Confinement by zero-point motion across flat valleys

(a) A particle in three dimensions has H = −∇² + V with V = 18x²y² + 18x²z² + 2y²z² (ħ²/2m = 1). E₀ is its lowest energy. V vanishes along every axis. Show that the spectrum is discrete all the same, and enclose E₀.
(b) As in (a), with V = 18x²y² + 18x²z² + 8y²z².

Bounds are rounded outwards (lower ones down, upper ones up), and the constant 1.018 is rounded down. Percentage gaps come from the rounded numbers as printed.

(a) Split each term 2kx²y² of V into equal halves. One borrows a share s of y's kinetic energy, with −s∂²/∂y² + kx²y² ≥ √(sk)|x|, and the other borrows likewise from x. What is left separates, and −μ∂²/∂x² + g|x| ≥ 1.018(μg²)^(1/3) by the first zero of Ai′. That operator has a discrete spectrum, so H has too.

Let x lend 1/4, y lend 1/4 and z lend 1/4 to each term that contains it. Then
  x: μ = 1 − 2(1/4) = 1/2, g = √((1/4)·9) + √((1/4)·9) = 3/2 + 3/2 = 3, μg² = 9/2
  y: μ = 1 − 2(1/4) = 1/2, g = √((1/4)·9) + √((1/4)·1) = 3/2 + 1/2 = 2, μg² = 2
  z: μ = 1 − 2(1/4) = 1/2, g = √((1/4)·9) + √((1/4)·1) = 3/2 + 1/2 = 2, μg² = 2
so E₀ ≥ 1.018[(9/2)^(1/3) + 2^(1/3) + 2^(1/3)] > 4.24.

Upper bound. Let ψ² be Gaussian with variances (α, β, δ) and mean 0, so that its kinetic energy is 1/(4α) + 1/(4β) + 1/(4δ). Here ⟨V⟩ = 18αβ + 18αδ + 2βδ. With α = 1/6, β = 1/3 and δ = 1/3, E₀ ≤ (3/2 + 3/4 + 3/4) + (1 + 1 + 2/9) = 47/9 < 5.23.

So 4.24 ≤ E₀ ≤ 5.23, a gap of 19% of the upper bound.

(b) Let x lend 1/4, y lend 1/4 and z lend 1/4 to each term that contains it. Then
  x: μ = 1 − 2(1/4) = 1/2, g = √((1/4)·9) + √((1/4)·9) = 3/2 + 3/2 = 3, μg² = 9/2
  y: μ = 1 − 2(1/4) = 1/2, g = √((1/4)·9) + √((1/4)·4) = 3/2 + 1 = 5/2, μg² = 25/8
  z: μ = 1 − 2(1/4) = 1/2, g = √((1/4)·9) + √((1/4)·4) = 3/2 + 1 = 5/2, μg² = 25/8
so E₀ ≥ 1.018[(9/2)^(1/3) + (25/8)^(1/3) + (25/8)^(1/3)] > 4.65.

Upper bound. Here ⟨V⟩ = 18αβ + 18αδ + 8βδ. With α = 1/8, β = 1/4 and δ = 1/4, E₀ ≤ (2 + 1 + 1) + (9/16 + 9/16 + 1/2) = 45/8 < 5.63.

So 4.65 ≤ E₀ ≤ 5.63, a gap of 17% of the upper bound.